Weighted clusters for the spin-1 bilinear-biquadratic model on the checkerboard lattice, J = (1, 0.2), b = −0.5

Spins 1 sit on the infinite checkerboard lattice (a square lattice with both diagonals in every other square). Its 2D cell has two sites (A1, A2), and A2(1,0) is A2 shifted by (1,0) cells. Each cell's six bonds form two symmetry classes:
class 1, J₁ = 1: A1–A2, A1–A2(1,0), A1–A2(0,1), A1–A2(1,1) (making a connected net)
class 2, J₂ = 0.2: A1–A1(0,1), A2–A2(1,0) (making chains)
H = Σ J [Sᵢ·Sⱼ + b (Sᵢ·Sⱼ)²] counts each bond once, with b = −0.5 and ħ = 1. Bound the ground-state energy per site, e.

Bounds are rounded outwards (lower ones down, upper ones up). Gaps and percentages come from the printed numbers.

Let c₁, c₂ be the means of ⟨S·S⟩ over each class and q₁, q₂ those of ⟨(S·S)²⟩ over each class. Then e = 2c₁ + 0.2 c₂ − q₁ − 0.1 q₂. One bond has S·S = −2, −1, 1 at total spin 0, 1, 2, with levels −4, −1.5, 0.5 in class 1; −0.8, −0.3, 0.1 in class 2. Term by term, e ≥ −2 × 4 − 0.8 = −8.8000.

Any state bounds e from above. These repeat a unit along the given cell vectors, perhaps with commuting or disjoint gates on top, so that interval arithmetic can evaluate them on the infinite lattice.
optimized unit | repeated by | e ≤
two unentangled spins | (1,0) (0,1) | −3.9 + 10⁻⁶
two 9-site clusters | (3,0) (0,3) | −4.2741
one 10-site cluster joined by two 3-site and two 2-site gates | (2,−3) (1,1) | −4.4017

For Anderson's cluster bound, spread one cell's total couplings, 4 for c₁, 0.4 for c₂, −2 for q₁ and −0.2 for q₂, over the matching terms in a cluster, to make an operator W. Averaged over its symmetry copies, ⟨W⟩ = 2e in the ground state, so e ≥ λ/2 for its lowest eigenvalue λ. The weights can be tuned, and other terms added with weights that cancel over equivalent places, since neither changes that average. These are six of 38 clusters tried with tuned weights, each the best trade-off of bound and simplicity in its size range, except V, picked as a weaker contrast:
I, a triangle: A1, A2, A1(0,−1)
II, A1 with four of its six neighbours: A1, A2, A2(1,0), A2(0,1), A2(1,1)
III, A1 with its six neighbours: A1, A1(0,1), A1(0,−1), A2, A2(1,0), A2(0,1), A2(1,1)
IV, a class-2 bond with six of its eight neighbours: A1, A1(0,1), A2(0,1), A2(1,1), A2, A2(1,0), A2(0,2), A2(1,2)
V, a tetrahedron with four of its twelve neighbours: A1, A2, A1(0,−1), A2(1,0), A1(0,1), A2(−1,0), A1(0,−2), A2(2,0)
VI, a class-2 bond with six of its eight neighbours and two further sites: A1, A1(0,1), A2(0,1), A2(1,1), A2(−1,1), A2(2,1), A2, A2(1,0), A2(0,2), A2(1,2)

The table has certified lower bounds on e, with the number of free weights in brackets. The gap is from a row's best bound to the best trial state's energy, relative to 2.9350, that state's depth below the infinite-temperature energy −22/15.
cluster | sites | bonds by class | equal weights | tuned weights | added pair terms | added four-site terms | gap | seconds
I | 3 | 2+1 | −5.7215 | none free | none free | not run | 45% | <0.1
II | 5 | 4+2 | −4.7502 | none free | none free | none free | 12% | <0.1
III | 7 | 8+4 | −5.0995 | −4.7369 (4) | none free | none free | 11% | 0.4
IV | 8 | 8+4 | −4.7178 | −4.6257 (6) | none free | −4.6254 (9) | 7.6% | 0.9
V | 8 | 4+6 | −5.8765 | −5.2275 (2) | none free | none free | 28% | 0.5
VI | 10 | 8+6 | −4.8963 | −4.6211 (8) | −4.6097 (12) | not run | 7.1% | 12
On VI, tuned weights close 56% of the gap from −4.8963 and added pair terms 2.3%. The 7 sites of III beat the 8 of V by 0.4906.

Number the sites of IV from 1 to 8. Each row's terms share its weight evenly.
for | terms | equal weight | mean in a ground state of that W | tuned weight
c₁ | 1–3, 1–4, 2–3, 2–4 | 2 | −1.156 | 1.792
c₁ | 1–5, 1–6, 2–7, 2–8 | 2 | −1.263 | 2.208
c₂ | 1–2 | 0.1 | 0.743 | −1.237
c₂ | 3–4 | 0.1 | 0.976 | 0.804
c₂ | 5–6, 7–8 | 0.2 | 0.978 | 0.833
q₁ | 1–3, 1–4, 2–3, 2–4 | −1 | 2.301 | −1.056
q₁ | 1–5, 1–6, 2–7, 2–8 | −1 | 2.457 | −0.944
q₂ | 1–2 | −0.05 | 1.063 | −0.216
q₂ | 3–4 | −0.05 | 1.024 | −0.009
q₂ | 5–6, 7–8 | −0.1 | 1.022 | 0.025
Equal weights let c₁ be −1.263 on 1–5 but −1.156 on the equivalent 1–3. Tuning gives these two terms the weights 0.55 and 0.45, and both means become −1.187 in a mixture of the tuned W's lowest states. For total Sᶻ = 2, 3, 4, 5, 6, W's lowest levels are −9.2513, −9.2513, −9.2513, −6.4585, −3.7261, and no other sector goes below the least of them. With these rounded weights, interval Cholesky factorization proves W ≥ −9.2514, so e ≥ −4.6257.

The best lower bound is the table's entry for VI with added pair terms, whose certificate isn't printed. So −4.6097 ≤ e ≤ −4.4017, which is 0.5017 to 0.7097 below the unentangled state's −3.9. Diagonalizing 12 sites with periods (2,−2) (1,2) gives an uncertified −4.6223, which the lower bound rules out for the infinite lattice.
uncertified mean | optimum of cluster VI | best trial state | difference × coefficient in e
c₁ | −1.1801 | −1.1243 | 0.1116
c₂ | 0.8644 | 0.8616 | −0.0006
q₁ | 2.3192 | 2.2230 | 0.0962
q₂ | 1.0321 | 1.0252 | 0.0007
The last column adds up to 0.2079, which differs from cluster VI's gap of 0.2080 owing to rounding.

Retuning cluster IV, without added terms, at other values of b gives these bounds, beside its uncertified means:
b | e ≥ | c₁ | c₂ | q₁ | q₂
−1.1 | −7.5804 | −1.13 | 0.82 | 2.38 | 1.09
−0.9 | −6.5881 | −1.15 | 0.84 | 2.37 | 1.07
−0.7 | −5.6027 | −1.17 | 0.87 | 2.35 | 1.05
−0.3 | −3.6593 | −1.20 | 0.91 | 2.30 | 1.01
−0.1 | −2.7068 | −1.21 | 0.92 | 2.26 | 1.00
0.3 | −0.8731 | −1.18 | 0.85 | 2.10 | 1.03
Used as a trial state at another b, the original ground state has energy e + (2q₁ + 0.2 q₂)(b + 0.5), which can't be below that row's bound. Since e ≤ −4.4017, b = 0.3 gives 2q₁ + 0.2 q₂ ≥ (−0.8731 + 4.4017)/0.8 ≥ 4.410 and b = −1.1 gives 2q₁ + 0.2 q₂ ≤ (−7.5804 + 4.4017)/(−0.6) ≤ 5.298.